A wire network of six cells at flux 1/10 per square

· 1 2 ·
3 4 5 6

Equal digits mark the unit squares of one cell, and thin wires follow the cells' outlines. With f = 1/10 flux quanta per square, bound the lowest eigenvalue λ of (−i d/ds − a)², where a is the vector potential along a wire and junctions are Kirchhoff. In a superconductor, λ sets the Little–Parks shift of Tc.

Bounds are rounded outwards (lower ones down, upper ones up). Percentages come from the printed bounds.

From the picture's lower left corner, the junctions are at A(2, 2), B(1, 1), C(2, 1), D(3, 1), E(1, 0), F(2, 0), G(3, 0). A ring of length P whose flux is δ from an integer costs at least (2πδ/P)². Share out each wire's kinetic energy among rings:

cells enclosed | wires | P | flux | level | share | share×level ≥
1 | AB AC BC | 4 | 1/10 | π²/400 | 1/2 | 0.0123
3 | BE BE′ | 4 | 1/10 | π²/400 | 1/2 | 0.0123
6 | DG DG′ | 4 | 1/10 | π²/400 | 1/2 | 0.0123
1, 2, 4 | AB AD BE CD CF EF | 8 | 3/10 | 9π²/1600 | 1/2 | 0.0277
2, 5, 6 | AC AD CF DG′ FG | 8 | 3/10 | 9π²/1600 | 1/2 | 0.0277
3, 4, 5 | BC BE′ CD DG EF FG | 8 | 3/10 | 9π²/1600 | 1/2 | 0.0277

No wire's shares may exceed 1 in all, and each wire collects share×level from every ring through it. The phase θ is for later.

wire | cells beside it | ℓ | θ = 2πf∫x dy | share used | cost per probability
AB | 1 | 2 | −π/5 | 1 | 0.0123 + 0.0277 = 0.0400
AC | 1, 2 | 1 | −2π/5 | 1 | 0.0123 + 0.0277 = 0.0400
AD | 2 | 2 | −3π/5 | 1 | 0.0277 + 0.0277 = 0.0554
BC | 1, 4 | 1 | 0 | 1 | 0.0123 + 0.0277 = 0.0400
BE | 3, 4 | 1 | −π/5 | 1 | 0.0123 + 0.0277 = 0.0400
BE′ | 3 | 3 | 0 | 1 | 0.0123 + 0.0277 = 0.0400
CD | 2, 5 | 1 | 0 | 1 | 0.0277 + 0.0277 = 0.0554
CF | 4, 5 | 1 | −2π/5 | 1 | 0.0277 + 0.0277 = 0.0554
DG | 5, 6 | 1 | −3π/5 | 1 | 0.0123 + 0.0277 = 0.0400
DG′ | 6 | 3 | −4π/5 | 1 | 0.0123 + 0.0277 = 0.0400
EF | 4 | 1 | 0 | 1 | 0.0277 + 0.0277 = 0.0554
FG | 5 | 1 | 0 | 1 | 0.0277 + 0.0277 = 0.0554

The cheapest wire bounds the whole, so λ ≥ 0.0400, set by AB, AC, BC, BE, BE′, DG and DG′. From above, London's trial state has constant modulus. If its phase winds (0, 0, 0, 0, 0, 0) times around the cells, its loop currents 2πj obey Kirchhoff's equations, with lengths as resistances and winding − flux as the source:

4j₁ − j₂ − j₄ = −1/10
−j₁ + 4j₂ − j₅ = −1/10
4j₃ − j₄ = −1/10
−j₁ − j₃ + 4j₄ − j₅ = −1/10
−j₂ − j₄ + 4j₅ − j₆ = −1/10
−j₅ + 4j₆ = −1/10

Thus j = (−16, −16, −12, −19, −19, −12)/290, and Σj×(right side) = 47/1450. Times 4π², over the total length 18, this gives λ ≤ 0.07110. The windings (0, 1, 0, 0, 0, 0) give the next-lowest value, 0.4741.

Solving on each wire gives an exact count. The levels below k² number Σ⌊kℓ/π⌋ plus the negative pivots of the Hermitian matrix with diagonal Σ cot kℓ and off-diagonals −Σexp(iθ)/sin kℓ.

Here every kℓ is below π, so only the pivots count.

k | pivots, A to G | count
0.2651 | 7.10, 9.50, 10.3, 7.17, 4.84, 4.73, 0.00092 | 0
0.2652 | 7.09, 9.50, 10.3, 7.17, 4.83, 4.73, −0.0028 | 1

The count gives 0.070278 ≤ λ ≤ 0.070332. The rings reach 57% of that upper bound, and London's exceeds it by 1.1%.

The three methods at this and other fields:

flux f | rings' bound, best shares | λ | London's bound | windings
1/12 | 0.0298 | 0.0489 to 0.0490 | 0.0494 | (0, 0, 0, 0, 0, 0)
1/10 | 0.0429 | 0.070278 to 0.070332 | 0.0711 | (0, 0, 0, 0, 0, 0)
1/6 | 0.111 | 0.190 to 0.191 | 0.198 | (0, 0, 0, 0, 0, 0)
1/4 | 0.183 | 0.299 to 0.300 | 0.421 | (0, 0, 0, 0, 1, 0)
1/3 | 0.140 | 0.418 to 0.419 | 0.527 | (0, 0, 0, 0, 1, 0)
5/12 | 0.248 | 0.445 to 0.446 | 0.575 | (0, 1, 0, 1, 0, 0)
1/2 | 0.308 | 0.495 to 0.496 | 0.567 | (0, 1, 0, 1, 0, 1)